Completing the square for a Coulomb-plus-quadratic potential in three dimensions

(a) A particle in three dimensions has H = −∇² + V with V = r²/4 + 1/r (ħ²/2m = 1). E₀ is its lowest energy with angular momentum ℓ = 1. Bound E₀ from below by factorizing H, and from above by a trial state.
(b) As in (a), with V = r²/4 + 6/r.
(c) As in (a), with V = r²/4 + 16/r.

Bounds are rounded outwards (lower ones down, upper ones up). Gaps, and the percentages by which bounds miss, come from the rounded numbers as printed.

(a) Writing ψ = rYf(r), with Y a spherical harmonic, makes f a radial function in 5 dimensions, with ∇²f = f″ + 4f′/r and weight r⁴.

For real W(r), integrating ‖f′ + Wf‖² by parts gives H = A†A + U, with A = d/dr + W and U = V + div W − W², where div W = W′ + 4W/r (it is enough to treat f that vanish near r = 0). As A†A ≥ 0, E₀ ≥ inf U, and a number lies under U if the difference can be written with no negative term.

With W = ar, U = (1/4 − a²)r² + 5a + 1/r, and inf U is largest near a = 0.459. For W = 9r/20,
  div W = 9/4 and W² = 81r²/400
  U = 19r²/400 + 9/4 + 1/r
  r(U − 293/100) = 19r³/400 − 17r/25 + 1 = (r − 2)²(19r/400 + 31/800) + (121/800)(r − 26/11)² ≥ 0
so E₀ ≥ 293/100 = 2.93.

With W = br + a, U = (1/4 − b²)r² − 2abr + 5b − a² + (4a + 1)/r, and inf U is largest near a = −0.118 and b = 0.500. For W = r/2 − 1/8,
  div W = 5/2 − 1/(2r) and W² = r²/4 − r/8 + 1/64
  U = r/8 + 159/64 + 1/(2r)
  r(U − 191/64) = r²/8 − r/2 + 1/2 = (1/8)(r − 2)² ≥ 0
so E₀ ≥ 191/64 > 2.984.

Upper bound. The mean energy of any trial state is at least E₀. The state f = e^(−a²r²/2) has ⟨rⁿ⁺²⟩/⟨rⁿ⟩ = (n + 5)/(2a²) and ⟨r⟩ = 8/(3√π·a), and kinetic energy 5a²/2. So ⟨H⟩ = 5a²/2 + 5/(8a²) + 4a/(3√π), which has a minimum near a = 0.672, and a = 2/3 gives E₀ ≤ 10/9 + 45/32 + 8/(9√π) < 3.019.

So 2.984 ≤ E₀ ≤ 3.019, a gap of 1.9% of the height above the bottom of the well (1.82). Numerically (uncertified) E₀ ≈ 3.0151. On the same scale the lower bounds 2.930 and 2.984 miss it by 4.7% and 1.7%, and the upper by 0.21%. In the numerical state, and for the last W, ⟨A†A⟩ makes up 1% of E₀ − 191/64 and ⟨U − 191/64⟩ the other 99%.

(b) With W = ar, U = (1/4 − a²)r² + 5a + 6/r, and inf U is largest near a = 0.328. For W = r/3,
  div W = 5/3 and W² = r²/9
  U = 5r²/36 + 5/3 + 6/r
  r(U − 39/8) = 5r³/36 − 77r/24 + 6 = (5/36)r(r − 3)² + (5/6)(r − 107/40)² + 71/1920 ≥ 0
so E₀ ≥ 39/8 = 4.875.

With W = br + a, U = (1/4 − b²)r² − 2abr + 5b − a² + (4a + 6)/r, and inf U is largest near a = −0.551 and b = 0.500. For W = r/2 − 1/2,
  div W = 5/2 − 2/r and W² = r²/4 − r/2 + 1/4
  U = r/2 + 9/4 + 4/r
  r(U − 345/68) = r²/2 − 48r/17 + 4 = (1/2)(r − 48/17)² + 4/289 ≥ 0
so E₀ ≥ 345/68 > 5.073.

Upper bound. The state f = e^(−a²r²/2) has ⟨rⁿ⁺²⟩/⟨rⁿ⟩ = (n + 5)/(2a²) and ⟨r⟩ = 8/(3√π·a), and kinetic energy 5a²/2. So ⟨H⟩ = 5a²/2 + 5/(8a²) + 8a/√π, which has a minimum near a = 0.556, and a = 3/5 gives E₀ ≤ 9/10 + 125/72 + 24/(5√π) < 5.345.

A more flexible state does better. Take f = (1 − r/6)φ with φ = r⁴ e^(−2r), so that f′/φ = r/3 − 17/6 + 4/r. Averaging over the normalized φ², ⟨rⁿ⁺¹⟩/⟨rⁿ⟩ = (n + 13)/4, so ⟨1/r²⟩ = 4/33, ⟨1/r⟩ = 1/3, ⟨r⟩ = 13/4, ⟨r²⟩ = 91/8, ⟨r³⟩ = 1365/32 and ⟨r⁴⟩ = 1365/8. Then
  norm = ⟨r²/36 − r/3 + 1⟩ = 91/288 − 13/12 + 1 = 67/288
  kinetic = ⟨r²/9 − 17r/9 + 385/36 − 68/(3r) + 16/r²⟩ = 91/72 − 221/36 + 385/36 − 68/9 + 64/33 = 161/792
  potential = ⟨r⁴/144 − r³/12 + r²/4 + r/6 − 2 + 6/r⟩ = 455/384 − 455/128 + 91/32 + 13/24 − 2 + 2 = 65/64
and E₀ ≤ (161/792 + 65/64)/(67/288) = 7723/1474 < 5.240.

So 5.073 ≤ E₀ ≤ 5.240, a gap of 13% of the height above the bottom of the well (1.29). Numerically (uncertified) E₀ ≈ 5.2176. On the same scale the lower bounds 4.875 and 5.073 miss it by 27% and 11%, and the upper bounds 5.345 and 5.240 by 9.9% and 1.7%. In the numerical state, and for the last W, ⟨A†A⟩ makes up 11% of E₀ − 345/68 and ⟨U − 345/68⟩ the other 89%.

(c) With W = ar, U = (1/4 − a²)r² + 5a + 16/r, and inf U is largest near a = 0.216. For W = r/4,
  div W = 5/4 and W² = r²/16
  U = 3r²/16 + 5/4 + 16/r
  r(U − 81/10) = 3r³/16 − 137r/20 + 16 = (r − 18/5)²(3r/16 + 4/5) + (11/20)(r − 16/5)² ≥ 0
so E₀ ≥ 81/10 = 8.1.

With W = br + a, U = (1/4 − b²)r² − 2abr + 5b − a² + (4a + 16)/r, and inf U is largest near a = −1.06 and b = 0.500. For W = r/2 − 1,
  div W = 5/2 − 4/r and W² = r²/4 − r + 1
  U = r + 3/2 + 12/r
  r(U − 337/40) = r² − 277r/40 + 12 = (r − 277/80)² + 71/6400 ≥ 0
so E₀ ≥ 337/40 = 8.425.

Upper bound. Take f = φ = r⁸ e^(−3r), so that f′/φ = 8/r − 3. Averaging over the normalized φ², ⟨rⁿ⁺¹⟩/⟨rⁿ⟩ = (n + 21)/6, so ⟨1/r²⟩ = 9/95, ⟨1/r⟩ = 3/10 and ⟨r²⟩ = 77/6. Then
  kinetic = ⟨9 − 48/r + 64/r²⟩ = 9 − 72/5 + 576/95 = 63/95
  potential = ⟨r²/4 + 16/r⟩ = 77/24 + 24/5 = 961/120
and E₀ ≤ 63/95 + 961/120 = 19771/2280 < 8.672.

So 8.425 ≤ E₀ ≤ 8.672, a gap of 23% of the height above the bottom of the well (1.09). Numerically (uncertified) E₀ ≈ 8.6498. On the same scale the lower bounds 8.100 and 8.425 miss it by 50% and 21%, and the upper by 2.0%. In the numerical state, and for the last W, ⟨A†A⟩ makes up 17% of E₀ − 337/40 and ⟨U − 337/40⟩ the other 83%.